Cutting planes from counting electrons and coupling spins: 8 electrons in 6 orbitals of cyanic acid with its C–N bond stretched to 2.85 Å

Cyanic acid (CHNO, SMILES OC#N), with its C–N bond stretched from 1.14 to 2.85 Å. It lies in the xy plane. We keep 8 electrons in 6 atom-centred combinations of RHF/def2-SVP orbitals, and freeze the other 14. They are 1 = s(N), 2 = s(C), 3 = pz(N), 4 = p(C), 5 = p(N), 6 = p′(N).

H = Σ h_pq E_pq + ½ Σ (pq|rs)(E_pq E_rs − δ_qr E_ps), where E_pq = a_p†a_q + b_p†b_q, and a and b annihilate up and down electrons. Our bounds are for this finite model, defined by these rounded integrals, with h_pq = h_qp, (pq|rs) = (qp|rs) = (rs|pq) and all others zero. All energies are in millihartree.
h11 = −3952, h22 = −2699, h33 = −3453, h44 = −2226, h55 = −3398, h66 = −3587, h12 = −12, h14 = −2, h15 = −16, h16 = 89, h24 = −19, h25 = 4, h26 = −4, h45 = 25, h46 = 1, h56 = 7
(11|11) = 672, (11|22) = 209, (11|33) = 646, (11|44) = 183, (11|55) = 630, (11|66) = 675, (22|22) = 638, (22|33) = 205, (22|44) = 549, (22|55) = 209, (22|66) = 217, (33|33) = 669, (33|44) = 180, (33|55) = 588, (33|66) = 629, (44|44) = 571, (44|55) = 187, (44|66) = 188, (55|55) = 637, (55|66) = 614, (66|66) = 733
(13|13) = 133, (15|15) = 128, (16|16) = 137, (24|24) = 100, (26|26) = 1, (35|35) = 33, (36|36) = 35, (45|45) = 2, (56|56) = 34
(11|12) = 1, (11|15) = −2, (11|24) = 2, (11|25) = −2, (11|26) = 9, (11|45) = −7, (11|56) = −1, (22|12) = −6, (22|15) = 4, (22|16) = −33, (22|26) = 3, (22|45) = −12, (22|56) = −2, (33|12) = 1, (33|15) = 1, (33|16) = −1, (33|24) = 2, (33|25) = −2, (33|26) = 8, (33|45) = −6, (33|56) = −1, (44|12) = −6, (44|15) = 4, (44|16) = −24, (44|24) = 4, (44|25) = −1, (44|26) = 3, (44|45) = −15, (44|56) = −1, (55|12) = 1, (55|15) = 3, (55|16) = −3, (55|24) = 3, (55|25) = −2, (55|26) = 8, (55|45) = −7, (55|56) = −1, (66|12) = 2, (66|16) = −2, (66|24) = 2, (66|25) = −2, (66|26) = 10, (66|45) = −7, (66|56) = −1
(12|15) = −1, (12|16) = 3, (13|35) = 1, (13|36) = −1, (14|15) = −2, (14|24) = −2, (15|24) = 5, (15|46) = −1, (15|56) = −1, (16|26) = 3, (16|45) = −1, (16|56) = 1, (23|36) = 1, (24|25) = −2, (24|56) = −2, (25|56) = 1, (26|45) = −1

How far can a lower bound on the energy E of the lowest singlet be raised by linear inequalities that can be derived by hand, with no new matrix conditions? The variational 2-RDM (two-electron reduced density matrix) lower bound, or bootstrap, is a semidefinite program. Its unknowns are the one- and two-body moments (expectation values), and it minimizes ⟨H⟩ under conditions that the true state meets. The moments that it finds, the minimizer, need not be those of any state. They can be taken real, and averaged over spin rotations and the changes of orbitals' signs that leave H unchanged. We start with the sum rules ⟨N⟩ = 8, ⟨E_pq N⟩ = 8⟨E_pq⟩ and ⟨S²⟩ = 0, and with ⟨O†O⟩ ≥ 0 for every O that removes two electrons (the P condition), adds two (Q) or moves one (G). At each step we try several further conditions, and keep the cheapest that gains at least half as much as the best.

For orbital 1, say, n1 = E11, m1 = 2 − n1, q1 = n1 − 1, S1 is its spin, and z1 and s1 project on zero and single occupation. A configuration lists the number of electrons in each orbital. The upper bound comes from a trial state, here the lowest singlet eigenvector, at −15320.470. Its main configurations, with their weights rounded down, are 222110 56.0%, 222101 22.0%, 220112 13.0%, 220121 4.1%, 212111 1.4%, 222020 1.4%. Numbers are computed in floating point unless they are called proved. Proved bounds are rounded outwards. Unproved energies and gains can be off by 1 in their last digit, as we round them so that they add up. Working uses the printed numbers, an expectation value given without working uses the unrounded moments, and a 0 may be a small number rounded.

Step 1. P, Q and G give −15324.604, which leaves a gap of 4.134. We show a few of the moments, rounded, in units of 10⁻⁴. We mostly pick ones that differ a lot from the trial state's, or that a test below depends on.
moment | meaning | trial state | minimizer
q4 | excess electrons in p(C) | −118 | −386
s5 | p(N) singly occupied | 7113 | 8711
z1 | s(N) empty | 38 | 48
m2q4 | holes in s(C) times excess electrons in p(C) | 24 | 371
S1·S5 | spin correlation of s(N) and p(N) | 0 | 13
S4·S6 | spin correlation of p(C) and p′(N) | −2004 | −905
E54 | an electron from p(C) to p(N) | 2752 | 3288
Against the trial state, the minimizer changes the terms of H that move no electrons by +2.87. Among the others, it saves most on moving an electron from p(C) to p(N) (−3.94), then a pair from s(N) to p′(N) (−2.73), then an electron from s(C) to p′(N) (−2.35).

To find the numbered tests, we scan thousands of simple inequalities at the minimizer, and pick a few that it breaks, favouring short ones with a large estimated gain. For contrast, we sometimes add one that it meets.

(1) The spin of p(N) can couple to s(N) only while that holds one electron, and S1·S5 is −¾ in a singlet and ¼ in a triplet. So S1·S5 ≤ ¼ s1.
⟨¼ s1 − S1·S5⟩ = ¼(3) − 13 = −12.25, which is impossible. The trial state gives 0.4.

(2) An odd number of electrons in s(N) and s(C) leaves a net spin. With Y = m1 + m2 − 2 q4 − 1 and T = S1 + S2, Y + 2Tz is odd, so its square is at least 1, and averaging over rotations gives 3Y² + 4T² ≥ 3.
⟨Y²⟩ = ⟨5 − m1 − m2 + 4 q4 + 2 z1 + 2 z2 − 4 s4 + 2 m1m2 − 4 m1q4 − 4 m2q4⟩ = 50000 − 98 − 577 + 4(−386) + 2(48) + 2(26) − 4(9368) + 2(62) − 4(49) − 4(371) = 8901
⟨T²⟩ = ⟨¾ s1 + ¾ s2 + 2 S1·S2⟩ = ¾(3) + ¾(525) + 2(−3) = 390
⟨3Y² + 4T² − 3⟩ = 3(8901) + 4(390) − 30000 = −1737, which is impossible. The trial state gives 1586. Mixing in 1737/3323 ≈ 52% of the trial state would repair it, so alone it can close at most that much of the gap.

(3) X = m2 − q4, or 3 less the electrons in s(C) and p(C), takes integer values, so X² ≥ X.
⟨X⟩ = ⟨m2 − q4⟩ = 577 − (−386) = 963
⟨X²⟩ = ⟨1 + m2 + 2 z2 − s4 − 2 m2q4⟩ = 10000 + 577 + 2(26) − 9368 − 2(371) = 519
⟨½X(X − 1)⟩ = ½(519) − ½(963) = −222, which is impossible. The trial state gives 59. So alone it can close at most 222/281 ≈ 79% of the gap.

A triangle inequality says that the probabilities of an occupation pattern on three spin orbitals and of its opposite have a nonnegative sum.
A condition's cost is its number of Lagrange multipliers: one for an equation or inequality, and r(r + 1)/2 for each spin block with r rows, which makes 2034 for P, Q and G. Its gain is the rise in the bound when we add it and solve again.
condition | cost | gain
(1) alone | 1 | 0.113
(2) alone | 1 | 0.239
(3) alone | 1 | 0.961
(3) for every choice of orbitals | 15 | 0.961
(1) for every choice of orbitals | 30 | 0.132
(2) for every choice of orbitals | 60 | 0.298
all triangle inequalities | 440 | 0.395
We keep (3) alone, and the gap falls to 3.173.

Step 2.
moment | meaning | trial state | minimizer
s5 | p(N) singly occupied | 7113 | 8529
z1 | s(N) empty | 38 | 49
S1·S4 | spin correlation of s(N) and p(C) | −1 | −20
S4·S6 | spin correlation of p(C) and p′(N) | −2004 | −1097
E54 | an electron from p(C) to p(N) | 2752 | 3402

(4) W = S1·S4 − S1·S5 vanishes unless s(N) has an unpaired electron. If only orbital 4 has one too, W ≥ −¾, and if only 5 has, W ≥ −¼. If both have, W is 0 in the quartet and ±½√3 in the doublets. So, rounding down, W ≥ −⅞ s1.
⟨⅞ s1 + S1·S4 − S1·S5⟩ = ⅞(4) + (−20) − 14 = −30.5, which is impossible. The trial state gives 0.9.

(5) Let F be the part of H on s(N), pz(N) and p′(N), with the mean field of electrons outside (2 in orbital 2, 1 in orbital 4, 1 in orbital 5), which makes h11 = −2785, h33 = −2291.5, h66 = −2369, h13 = 0, h16 = −3.5 and h36 = 0.
Diagonalizing it for each number of electrons and spin that can occur there, and rounding down to eighths, shows that F is at least: (0, 0) 0, (1, ½) −2785.125, (2, 0) −4934.375, (2, 1) −4616, (3, ½) −6071.625, (3, 3/2) −5800.5, (4, 0) −6522.75, (4, 1) −6592.625, (5, ½) −6427.125, (6, 0) −5627.
With X = n1 + n3 + n6 − 4 and T = S1 + S3 + S6, it follows that F ≥ L = −6523.375 − 178 X + 300 X² − 35 T². This is a subsystem constraint.
As plain numbers, the minimizer has ⟨F⟩ = −6509.15, ⟨X⟩ = 0.1405, ⟨X²⟩ = 0.1412 and ⟨T²⟩ = 0.1457, so ⟨F − L⟩ = −6509.15 + 6523.375 + 178(0.1405) − 300(0.1412) + 35(0.1457) ≈ 1.97, so it holds. The trial state gives 4.51.

condition | cost | gain
(4) alone | 1 | 0.142
(2) for every choice of orbitals | 60 | 0.064
(4) for every choice of orbitals | 120 | 0.193
all triangle inequalities | 440 | 0.216
We keep (4) alone, and the gap falls to 3.031.

Step 3.
moment | meaning | trial state | minimizer
s5 | p(N) singly occupied | 7113 | 8511
m3q6 | holes in pz(N) times excess electrons in p′(N) | 2691 | 3233
S3·S6 | spin correlation of pz(N) and p′(N) | 0 | −213
S4·S6 | spin correlation of p(C) and p′(N) | −2004 | −1217
E54 | an electron from p(C) to p(N) | 2752 | 3393

(6) An odd number of electrons in s(N) and pz(N) leaves a net spin. With Y = m1 + m3 − 2 q6 − 1 and T = S1 − S3, Y + 2Tz is odd, so 3Y² + 4T² ≥ 3.
⟨Y²⟩ = ⟨5 − m1 − m3 + 4 q6 + 2 z1 + 2 z3 − 4 s6 + 2 m1m3 − 4 m1q6 − 4 m3q6⟩ = 50000 − 85 − 3749 + 4(−4733) + 2(40) + 2(1834) − 4(2462) + 2(12) − 4(67) − 4(3233) = 7958
⟨T²⟩ = ⟨¾ s1 + ¾ s3 − 2 S1·S3⟩ = ¾(4) + ¾(80) − 2(2) = 59
⟨3Y² + 4T² − 3⟩ = 3(7958) + 4(59) − 30000 = −5890, which is impossible. The trial state gives 250.

(7) The spin of pz(N) can't pair fully with s(C) and p′(N) at once. They have spin j ≤ 1, and its product with a spin ½ is at least −(j + 1)/2. So S3·(S2 + S6) ≥ −s3.
⟨s3 + S2·S3 + S3·S6⟩ = 80 + 0 + (−213) = −133, which is impossible. The trial state gives 0.

(8) W = 3 S3·S6 − S3·S4 vanishes unless pz(N) has an unpaired electron. If only orbital 6 has one too, W ≥ −9/4, and if only 4 has, W ≥ −¼. If both have, W is ½ in the quartet and −½ ± ½√13 in the doublets. So, rounding down, W ≥ −(19/8) s3.
⟨(19/8) s3 + 3 S3·S6 − S3·S4⟩ = (19/8)(80) + 3(−213) − 158 = −607, which is impossible. The trial state gives 0.

condition | cost | gain
(6) alone | 1 | 0.079
(7) alone | 1 | 0.026
(8) alone | 1 | 0.034
(6), (7) and (8) | 3 | 0.086
(6) for every choice of orbitals | 60 | 0.079
(7) for every choice of orbitals | 60 | 0.059
(2) for every choice of orbitals | 60 | 0.078
(8) for every choice of orbitals | 120 | 0.048
all triangle inequalities | 440 | 0.091
We keep (6) alone, and the gap falls to 2.952.

In one more step we solve with 4 conditions, but the one that we would keep narrows the gap by under 1%. We stop without it.

Erdahl's T1 condition is ⟨O†O + OO†⟩ ≥ 0 for any sum O of products of three annihilators. The three-body terms cancel. T2 is like T1, but for products of a creator followed by two annihilators. T2′ extends T2 by letting each of its two squares add its own single annihilators, on any of the same orbitals, to O.
These three additions cost 3, and close 29% of the gap. Leaving out each addition in turn would lose 0.990, 0.156 and 0.079. For comparison, P, Q and G would leave 1.559 with all of T1 at a cost of 2695, or 1.435 with all of T2′ at a cost of 30201. On top of all of T2′, our inequalities would still gain 0.342, so it doesn't imply them all.

For the conditions that we kept, the Lagrange multipliers write H as a constant plus terms with nonnegative expectation values (a sum-of-squares certificate, too long to print). Rounding them and the trial state, checking in exact arithmetic and rounding the result outwards proves −15323.423 ≤ E ≤ −15320.470.
Evaluating the certificate in the trial state shows where the remaining gap is, rounded so as to add up: 0.406 in P, 0.642 in Q, 1.330 in G, 0.561 in (3), 0.008 in (4) and 0.005 in (6).